The 4fδ level of NH⁷⁺ at R = 1 bohr

An electron in ℝ³ has H = −½Δ − 7/r_A − 1/r_B in atomic units, with A and B fixed 1 apart. In ξ = r_A+r_B and η = r_B−r_A, 4fδ has axial angular momentum m = 2, no node in ξ and one node in η. We enclose the 4fδ eigenvalue E.

Bounds are rounded outwards (lower ones down, upper ones up). Gaps and percentages come from the printed numbers, unless stated otherwise.

At R = 0 the level is the 4f state of charge 8, at −2. 3dδ and 4fδ never cross, so at large R they end at −49/18 (n = 3 on A) and −49/32 (n = 4 on A), 4fδ with parabolic numbers n₁ = 0, n₂ = 1. The united-atom series −2 estimates −2.0000, without proof.

With E = −2p², 2r_Ar_B(H−E) splits into
X = −∂(ξ²−1)∂ + 4/(ξ²−1) + p²(ξ²−1) − 8ξ on ξ > 1 and Y = −∂(1−η²)∂ + 4/(1−η²) + p²(1−η²) − 6η on |η| < 1.
Let α be X's lowest eigenvalue, and β Y's second. Both grow with p, and they cancel at the p of 4fδ. So any p and λ with α ≥ λ ≥ −β prove E ≥ −2p², and the reverse inequalities prove the reverse.

For a lower bound take p = 1 and λ = −12.65, and put ν = 8/2p = 4 and x = 2(ξ−1). Expand in Laguerre functions, f = x e^(−x/2) Σ cₖLₖ⁽²⁾(x), whose squared norms go as the binomials C(k+2,2). X is the diagonal 4(k+3/2) − ν(ν−1) − 8, plus D†D with D = x d/dx + x/2 − 3, minus 4/(x+4). D†D is a sum of squares that link neighbouring k. The last term is −1 plus more squares, since f²x/(x+4) is the minimum of (f−d)² + xd²/4 over a second series d with coefficients dₖ. Dropping the squares that reach k ≥ 3 can only lower X + 12.65. It leaves a diagonal tail ≥ 9.65 and this form, exact in the proof and rounded here:
−2.35c₀² + 4.95c₁² + 33.9c₂² + (2c₀ + 3c₁)² + 3(c₁ + 4c₂)² + (c₀ − d₀)² + 3(c₁ − d₁)² + 6(c₂ − d₂)² + 0.75(d₀ − d₁)² + 3(d₁ − d₂)².
Gaussian elimination, here and below on the exact form, gives the pivots 1.75 (d₀), 2.08 (c₀), 6.34 (d₁), 2.14 (c₁), 7.26 (d₂), 20.4 (c₂). Each negative one counts an eigenvalue under λ, and with no negative pivot, α ≥ −12.65.

On series Σ (2l+1)uₗPₗ⁽²⁾(η) of associated Legendre functions, Y − 12.65 has the form Σ C(l+2,4)[(2l+1)(l²+l−18.65)uₗ² + 6(l+3)(uₗ−uₗ₊₁)² + (l+3)(l+4)(uₗ−uₗ₊₂)²/(2l+3)]. Dropping the squares that reach l ≥ 7 leaves a tail ≥ 37.35 and this symmetric 5×5 band matrix:
l | diagonal | to l+1 | to l+2 | pivot
2 | −28.96 | −30 | −4.286 | −29.0
3 | 0.5833 | −180 | −23.33 | 31.7
4 | 1073 | −630 | −76.36 | 99.9
5 | 6703 | −1680 | – | 913
6 | 23005 | – | – | 17348
With one negative pivot, β ≥ 12.65 and E ≥ −2(1)² ≥ −2.000.

For an upper bound keep every square, but set the coefficients with k ≥ 3 or l ≥ 7 to zero, which can only raise α and β. At p = 0.995, λ = −12.7 and ν = 800/199, X + 12.7 gives
−2.471c₀² + 4.527c₁² + 32.93c₂² + (2.020c₀ + 3c₁)² + 3(1.020c₁ + 4c₂)² + 6(0.02010c₂)² + (c₀ − d₀)² + 3(c₁ − d₁)² + 6(c₂ − d₂)² + 0.7538(d₀ − d₁)² + 3.015(d₁ − d₂)² + 7.538d₂²,
which is about −4.0 at (d₀, c₀, d₁, c₁, d₂, c₂) = (7, 14, −1, −5, 0, 1), so α < −12.7. Y − 12.7 gives Σ C(l+2,4)[(2l+1)(l²+l−18.7)uₗ² + 6(l+3)(uₗ−uₗ₊₁)² + 0.990025(l+3)(l+4)(uₗ−uₗ₊₂)²/(2l+3)]:
l | diagonal | to l+1 | to l+2 | pivot
2 | −29.26 | −30 | −4.243 | −29.3
3 | −1.399 | −180 | −23.10 | 29.4
4 | 1065 | −630 | −75.60 | 15.2
5 | 6876 | −1680 | – | −31950
6 | 27154 | – | – | 27725
With 2 negative pivots, β < 12.7 and E < −1.980.

Keeping N Laguerre and L Legendre terms, and tuning p, gives these bounds on E. The spreads are the distances between the two bounds on α, and on β, at the true p.
N | L | α spread | β spread | lower | upper | gap/(−E) | time
0 | 0 | – | – | −3.89 | none | – | 6 ms
2 | 3 | 0.3 | 1 | −2.19 | −1.96 | 12% | 8 ms
3 | 5 | 6×10⁻⁷ | 0.002 | −1.99307 | −1.99278 | 0.015% | 6 ms
3 | 7 | 6×10⁻⁷ | 3×10⁻⁷ | −1.99278726 | −1.99278713 | 6.5×10⁻⁶% | 7 ms
The first row, with no squares, solves 6p + 4/p − 16/p² = 3. With long cuts but one whole group of squares omitted, the bound is −3.20 without 6(1−η) (61% too low), −2.25 without D†D (13% too low), −2.10 without p²(1−η²) (5.4% too low) and −2.067 without the differences of the dₖ (3.7% too low). The estimate −2.0000 was 0.36% too low.

Uncertified, the eigenfunctions of X and Y for 4fδ have ⟨ξ⟩ = 3.692, ⟨ξ²⟩ = 15.26, ⟨η⟩ = 0.015 and ⟨η²⟩ = 0.302. So ⟨1/r_A⟩ = 2(3.692 + 0.015)/(15.26 − 0.302) = 0.496, ⟨1/r_B⟩ = 2(3.692 − 0.015)/(15.26 − 0.302) = 0.492. Their unrounded values give ⟨−½Δ⟩ = 1.97 and, by the virial theorem, dE/dR = 0.025.

Changing the number of η nodes from 1, cuts that reach a gap of 0.01% before rounding give:
level | ξ, η nodes | p | N | L | E
3dδ | 0, 0 | 1.3 | 2 | 5 | [−3.3618, −3.3615]
4fδ | 0, 1 | 1.0 | 3 | 6 | [−1.9928, −1.9927]
5gδ | 0, 2 | 0.80 | 4 | 6 | [−1.2837, −1.2836]
6hδ | 0, 3 | 0.67 | 5 | 7 | [−0.89080, −0.89079]
7iδ | 0, 4 | 0.57 | 6 | 8 | [−0.65394, −0.65392]